Bounds on ground-state correlations in the extended Hubbard model on the diamond chain at n = 1

Spin-½ electrons move on an infinite one-dimensional lattice with sites A, B and C in each cell. Each cell's bonds, with the far end's cell offset in brackets, are A–B, A–C, B–A(1), C–A(1). Coordination numbers are 4 for A, and 2 for B and C.

  H = Σ_bonds [−t T_ij + V q_i q_j] + Σ_sites (U/2) q_i²,

with T_ij = Σ_σ (c†_iσ c_jσ + h.c.) and q_i = n_i − 1. Here t = 1, V = 3 and U = 2. There is n = 1 electron per site, and e is the ground-state energy per site. What can be proved about ⟨q(A0)²⟩ and ⟨q(A0) q(B0)⟩ and about other local means, in any ground state averaged over the translations and point symmetries of H? Sites are named by position, so B1 is site B of cell 1.

Bounds and proved ranges are rounded outwards (lower ends down, upper ends up). Percentages and ratios come from the printed numbers.

Averaging also over spin rotations and the particle–hole symmetry changes none of the means bounded here. The state's expectation values (moments) have the given density, and obey four more kinds of constraint. Minimizing and maximizing a mean over all symmetric moments that do so is a semidefinite program, whose dual certifies the range.

Positivity: ⟨O†O⟩ ≥ 0 for every O on one bond, and for all linear combinations of the following. Operators are taken from windows: those of radius 0 to 4, counted in bonds, around the site A0 hold 1, 5, 7, 11 and 13 sites. The largest supplies c_i; b_i. That of radius 3 supplies S_i; {n_i, n_i²}; c_i c_i; c†_i c_j; c_i c_j; q_i c_j; S_i c_j; c†_i c_j c_j; S_i S_j; q_i c_l. Here a pair i, j is a bond; l is two bonds from i; b_iσ = (2n_i,−σ − 1)c_iσ; S is the spin. Adjoints and all spin components are included. Positivity is also imposed for all O on the sites A0 B0 C0 A1. These involve 800 moments and give e ≥ −3.20460.

Energy: a ground state lies below every trial state. Uncorrelated sites, filled at random so as to minimize just the on-site terms, have energy 0. A Hartree–Fock state in a quadrupled cell (local spins up to 0.40, a net spin of 0.08 per site, densities that differ by up to 1.50 on equivalent sites) gives e ≤ −1.68173. Matrix-product states of bond dimension 16 and 100 give e ≤ −1.68045 and −1.76771. Large domains of trial states with densities 2/3 and 4/3 give e ≤ −3.20059. So the moments' energy is held below −3.20059.

Stationarity: ⟨[H, O]⟩ = 0 for every number-conserving O. A search among O of low degree gave nine independent equations with no new moments, raising the bound to −3.20291.

Stability: the state is a ground state of H − μN for some chemical potential μ, so ⟨O†[H − μN, O]⟩ ≥ 0. This is imposed for linear combinations of one-site operators from the window of radius 3. Particle–hole symmetry allows μ = 0, so they may add or remove particles. For Hermitian O it is the sum rule ⟨[O, [H, O]]⟩ ≥ 0:
  O = q(A0) gives 4⟨T(A0,B0)⟩ ≥ 0.

The table has the proved ranges as constraints are added, and then as some are weakened again.
constraints | ⟨q(A0)²⟩ | ⟨q(A0) q(B0)⟩ | seconds
single bonds and energy | 0.2739 to 0.9986 | −0.9986 to −0.2739 | <0.1
positivity and energy | 0.9409 to 0.9662 | −0.9572 to −0.9255 | 5
+ stationarity | 0.9539 to 0.9574 | −0.9462 to −0.9419 | 5
+ stability | 0.9539 to 0.9574 | −0.9462 to −0.9419 | 5
all four, with the mean-field ceiling −1.68173 | 0.4286 to 0.9985 | −0.9463 to −0.2740 | 5
no energy ceiling | 0.1659 to 1.0000 | −0.9463 to −0.0484 | 5
no energy ceiling and no stability | 0.0000 to 1.0000 | −0.9463 to 1.0000 | 4
For ⟨q(A0)²⟩, stationarity narrows the range by 86%. With no ceiling it is 238 times as wide, and there stability cuts 17% of the range. For ⟨q(A0) q(B0)⟩, stationarity narrows the range by 86%. With no ceiling it is 209 times as wide, and there stability cuts 54% of the range.

With all constraints, and P_ij = c†_i↑ c†_i↓ c_j↓ c_j↑ + h.c., the proved ranges are these, beside uncertified values.
mean | bonds apart | proved range | best trial state | mean field
⟨q(A0)²⟩ | 0 | 0.9539 to 0.9574 | 0.9564 | 0.7697
⟨q(B0)²⟩ | 0 | 0.9751 to 0.9784 | 0.9779 | 0.6584
⟨T(A0,B0)⟩ | 1 | 0.290 to 0.302 | 0.294 | 0.577
⟨S(A0)·S(B0)⟩ | 1 | −0.0088 to −0.0076 | −0.0080 | −0.0413
⟨S(A0)·S(A1)⟩ | 2 | −0.0030 to 0.0010 | −0.0003 | −0.0026
⟨S(B0)·S(C1)⟩ | 2 | −0.0037 to 0.0036 | −0.0001 | 0.0116
⟨S(B0)·S(C0)⟩ | 2 | −0.0022 to 0.0002 | −0.0003 | 0.0236
⟨q(A0) q(B0)⟩ | 1 | −0.9462 to −0.9419 | −0.9447 | −0.4018
⟨q(B0) q(C0)⟩ | 2 | 0.9517 to 0.9566 | 0.9555 | 0.4454
⟨q(B0) q(C1)⟩ | 2 | 0.9515 to 0.9573 | 0.9557 | 0.0715
⟨q(A0) q(A1)⟩ | 2 | 0.9072 to 0.9167 | 0.9124 | 0.3184
⟨P(A0,B0)⟩ | 1 | −0.010 to 0.037 | 0.012 | 0.052

The sign of the spin correlation is antiferromagnetic for ⟨S(A0)·S(B0)⟩, and left open for ⟨S(A0)·S(A1)⟩, ⟨S(B0)·S(C1)⟩ and ⟨S(B0)·S(C0)⟩. The ranges prove, for instance, ⟨q(B0)²⟩ > ⟨q(A0)²⟩, ⟨q(B0) q(C0)⟩ > ⟨q(A0) q(A1)⟩ and ⟨q(B0) q(C1)⟩ > ⟨q(A0) q(A1)⟩. They exclude the mean-field value of 11 of these means. The energy itself is known to 0.072% of the 3.20059 gained over the uncorrelated sites: −3.20291 ≤ e ≤ −3.20059.